Temple's bound by hand for the lowest S level of charges −2, −1, +8 with masses 1, 2, ∞

Particles 1, 2 and 3 have charges −2, −1, +8 and masses 1, 2, ∞, and move in continuous space. With ħ = 1,
H = p₁²/2 + p₂²/4 − 16/r₁ − 8/r₂ + 2/r₁₂,
where r₁ and r₂ are measured from particle 3.
The S sector has L = 0 and even parity. Its continuum starts at E∞ = −128, the 1s energy of the pair (1, 3). Enclose its lowest level E₁ with a single exponential, relative to the binding energy B = E∞ − E₁.

Bounds are rounded outwards (lower ones down, upper ones up). Gaps and the final percentages come from the printed numbers.

The next level. Removing the positive term 2/r₁₂ lowers the first levels to −192 (1s1s), −144 (1s2s) and −135.11… (1s3s). On 1s1s and 1s2s, r₁₂ has the matrix D ≈ [0.1367, −0.02816; −0.02816, 0.3885], and by Cauchy–Schwarz 1/r₁₂ is at least the operator that is D⁻¹ on them and 0 elsewhere (Bazley's projection). Adding 2D⁻¹ to their energies gives [−177.15, 1.08; 1.08, −138.77], with eigenvalues −177.18 and −138.74. 1s3s and the higher states stay put, so, rounding down, E₂ ≥ −138.8. With no level in between, (H − E₁)(H + 138.8) ≥ 0, which is Temple's E₁ ≥ ⟨H⟩ − σ²/(−138.8 − ⟨H⟩) for a state with ⟨H⟩ < −138.8 and variance σ².

An uncorrelated function. Take φ = exp(−15.5r₁ − 15.5r₂), with θᵢ the angle at particle i:
Hφ/φ = −180.1875 − 0.5/r₁ − 0.25/r₂ + 2/r₁₂.
Here ⟨1/r₁⟩ = 15.5, ⟨1/r₂⟩ = 15.5 and ⟨1/r₁₂⟩ = 9.6875, so ⟨H⟩ ≈ −180.1875 − 7.7500 − 3.8750 + 19.3750 = −172.4375, which rounds up to −172.437. Also ⟨1/r₁₂²⟩ = 961/6, ⟨1/r₁²⟩ = 480.5, ⟨1/(r₁r₁₂)⟩ = 180.1875, ⟨1/r₂²⟩ = 480.5 and ⟨1/(r₂r₁₂)⟩ = 180.1875. The covariances of 1/r₁, 1/r₂ and 1/r₁₂ are
[240.3, 0, 30.03; 0, 240.3, 30.03; 30.03, 30.03, 66.32].
Weighted by the coefficients in Hφ/φ, the diagonal gives 60.1 + 15.0 + 265.3 and the cross terms −90.1, so σ² ≈ 250.3. Subtracting 250.3/33.637 gives −179.88 ≤ E₁ ≤ −172.437.

A correlated function. Take φ = exp(−16r₁ − 16r₂ + 0.9r₁₂):
Hφ/φ = −192.6075 + 0.65/r₁₂ + 14.4 cos θ₁ + 7.2 cos θ₂.
Here ⟨1/r₁₂⟩ ≈ 9.34357, ⟨cos θ₁⟩ ≈ 0.640223 and ⟨cos θ₂⟩ ≈ 0.640223, so ⟨H⟩ ≈ −192.60750 + 6.07332 + 9.21921 + 4.60961 = −172.70536, which rounds up to −172.705. The covariances of 1/r₁₂, cos θ₁ and cos θ₂ are
[60.40, −0.8407, −0.8407; −0.8407, 0.1876, −0.05254; −0.8407, −0.05254, 0.1876].
Weighted by the coefficients in Hφ/φ, the diagonal gives 25.519 + 38.901 + 9.725 and the cross terms −34.502, so σ² ≈ 39.64. Subtracting 39.64/33.905 gives −173.875 ≤ E₁ ≤ −172.705.

For scale, a separate calculation with 91 Hylleraas terms gives −172.92205 ≤ E₁ ≤ −172.92187, whose upper end gives B ≈ 44.9. These are several choices of exp(−αr₁ − βr₂ + γr₁₂), some tuned on a coarse grid:
choice | α, β, γ | E₁ ≤ | σ² | E₁ ≥ | gap/B
hydrogenic | 16, 16, 0 | −172.000 | 282.7 | −180.52 | 0.19
tuned for ⟨H⟩ at γ = 0 | 15.5, 14.5, 0 | −172.587 | 285 | −181.03 | 0.19
tuned for Temple at γ = 0 | 15.5, 15.5, 0 | −172.437 | 250.3 | −179.88 | 0.17
tuned for ⟨H⟩ | 16, 15, 0.75 | −172.826 | 64.86 | −174.733 | 0.042
tuned for Temple | 16, 16, 0.9 | −172.705 | 39.64 | −173.875 | 0.026
exact cusps | 16, 16, 4/3 | −172.605 | 81.6 | −175.019 | 0.054

One more term, ψ = (1 + t f) exp(−16r₁ − 16r₂ + 0.9r₁₂), with t chosen for the lower bound:
f | t | E₁ ≤ | σ² | E₁ ≥ | gap/B
r₁₂² | −0.7 | −172.6522 | 36.554 | −173.733 | 0.024
r₁r₂ cos θ₃ | 2.6 | −172.744 | 27.1 | −173.543 | 0.018
r₂ | 0.17 | −172.754 | 36.535 | −173.831 | 0.024
r₂² | 4 | −172.844 | 31.1 | −173.758 | 0.020
The table leaves out f = r₁₂, (r₁ − r₂)², r₁r₂, r₁ and (r₁₂ − r₂), each of which removes under 3% of the lower bound's error. For f = r₁r₂ cos θ₃, in Lehmann's form, E₁ ≥ −138.8 + ‖(H + 138.8)ψ‖²/⟨ψ|H + 138.8|ψ⟩ ≈ −138.8 − (1189.2 − 8.5623t + 1.4571t²)/(33.905 + 0.0072301t − 0.0077065t²), which at t = 2.6 is at least −173.543.

Measured from −172.92187, that function's upper bound is 0.40% of B higher and its lower bound 1.4% lower, against 42% without repulsion. Bazley's small matrix itself gives E₁ ≥ −177.2, which is 9.5% lower.